A characteristic polynomial for two electrons on a star with four arms

The bonds ⟨ij⟩ are 1–2, 1–3, 1–4, 1–5. An up and a down electron hop with amplitude −t, and have energy U on the same site and V on bonded sites. Enclose the lowest eigenvalue E₀ for
  (a) t = 1; U = 3; V = −2
  (b) t = 3; U = 12; V = −4
  (c) t = 3; U = 8; V = −4

Bounds are rounded outwards (lower ones down, upper ones up). Percentages come from the rounded numbers as printed.

(a) Let ψ depend on the particles' sites, in the order named. No off-diagonal element is positive, so by Perron–Frobenius some ground state is nonnegative and has every symmetry. Up to the site permutations (2 3 4 5) and (2 3), and exchanging the electrons, the amplitudes (with their weights) are ψ₁ on [1,1] (1), ψ₂ on [1,2] (8), ψ₃ on [2,2] (4), ψ₄ on [2,3] (12). The weight w counts the configurations that share an amplitude. H is symmetric for the squared norm Σ wψ², and ⟨H⟩ = Σ wψ(Hψ)/Σ wψ². On the amplitudes, H acts as
  (Hψ)₁ = 3ψ₁ − 8ψ₂
  (Hψ)₂ = −ψ₁ − 2ψ₂ − ψ₃ − 3ψ₄
  (Hψ)₃ = −2ψ₂ + 3ψ₃
  (Hψ)₄ = −2ψ₂
The sums of the principal minors, size by size, are 3 − 2 + 3 = 4; −14 + 9 − 8 − 6 = −19; −48 − 18 − 18 = −84; −54. So q(x) = det(x − H) = x⁴ − 4x³ − 19x² + 84x − 54 = (x − 3)(x³ − x² − 22x + 18).

Expand about a whole number just below the spectrum: q(−5 + u) = u⁴ − 24u³ + 191u² − 526u + 176. The roots u are real because H is Hermitian, and positive because the signs alternate. With cₖ the coefficient of uᵏ, Σ 1/u = −c₁/c₀ and Σ 1/u² = (c₁² − 2c₀c₂)/c₀², and each sum exceeds the term of the lowest root. Σ 1/u = 263/88 gives E₀ ≥ −4.6654 (Newton's step), and Σ 1/u² = (526² − 2·176·191)/176² gives E₀ ≥ −5 + 176/√209444 ≥ −4.6155. The quotient of the sums is a weighted mean of the roots, so E₀ ≤ −5 + 526·176/209444 ≤ −4.5579. The trial state ψ = (7, 7, 2, 3) has Hψ = (−35, −32, −8, −14) and ⟨H⟩ = (−245 − 1792 − 64 − 504)/(49 + 392 + 16 + 108) = −521/113 ≤ −4.6106.

Hence −4.6155 ≤ E₀ ≤ −4.6106, a gap of 0.19% of the trial energy's depth below the best unsymmetrized configuration (at −2). Numerically (uncertified) E₀ ≈ −4.61384, so the upper bound has 66% of the slack.

(b) Now
  (Hψ)₁ = 12ψ₁ − 24ψ₂
  (Hψ)₂ = −3ψ₁ − 4ψ₂ − 3ψ₃ − 9ψ₄
  (Hψ)₃ = −6ψ₂ + 12ψ₃
  (Hψ)₄ = −6ψ₂
The minors add to 12 − 4 + 12 = 20; −120 + 144 − 66 − 54 = −96; −1656 − 648 − 648 = −2952; −7776. So q(x) = x⁴ − 20x³ − 96x² + 2952x − 7776 = (x − 12)(x³ − 8x² − 192x + 648).

Now q(−13 + u) = u⁴ − 72u³ + 1698u² − 13480u + 10125. Σ 1/u = 2696/2025 gives E₀ ≥ −12.2489, and Σ 1/u² = (13480² − 2·10125·1698)/10125² gives E₀ ≥ −13 + 10125/√147325900 ≥ −12.1659. Their quotient gives E₀ ≤ −13 + 13480·10125/147325900 ≤ −12.0735. The trial state ψ = (4, 4, 1, 2) has Hψ = (−48, −49, −12, −24) and ⟨H⟩ = (−192 − 1568 − 48 − 576)/(16 + 128 + 4 + 48) = −596/49 ≤ −12.1632.

Hence −12.1659 ≤ E₀ ≤ −12.1632, a gap of 0.033% of the trial energy's depth below the best unsymmetrized configuration (at −4). Numerically E₀ ≈ −12.16392, so the lower bound has 73% of the slack.

(c) Now
  (Hψ)₁ = 8ψ₁ − 24ψ₂
  (Hψ)₂ = −3ψ₁ − 4ψ₂ − 3ψ₃ − 9ψ₄
  (Hψ)₃ = −6ψ₂ + 8ψ₃
  (Hψ)₄ = −6ψ₂
The minors add to 8 − 4 + 8 = 12; −104 + 64 − 50 − 54 = −144; −976 − 432 − 432 = −1840; −3456. So q(x) = x⁴ − 12x³ − 144x² + 1840x − 3456 = (x − 8)(x³ − 4x² − 176x + 432).

Now q(−13 + u) = u⁴ − 64u³ + 1338u² − 9288u + 3213. Σ 1/u = 344/119 gives E₀ ≥ −12.6541, and Σ 1/u² = (9288² − 2·3213·1338)/3213² gives E₀ ≥ −13 + 3213/√77668956 ≥ −12.6355. Their quotient gives E₀ ≤ −13 + 9288·3213/77668956 ≤ −12.6157. The trial state ψ = (12, 10, 3, 5) has Hψ = (−144, −130, −36, −60) and ⟨H⟩ = (−1728 − 10400 − 432 − 3600)/(144 + 800 + 36 + 300) = −101/8 = −12.625.

Hence −12.6355 ≤ E₀ ≤ −12.625, a gap of 0.12% of the trial energy's depth below the best unsymmetrized configuration (at −4). Numerically E₀ ≈ −12.6352, so the upper bound has 97% of the slack.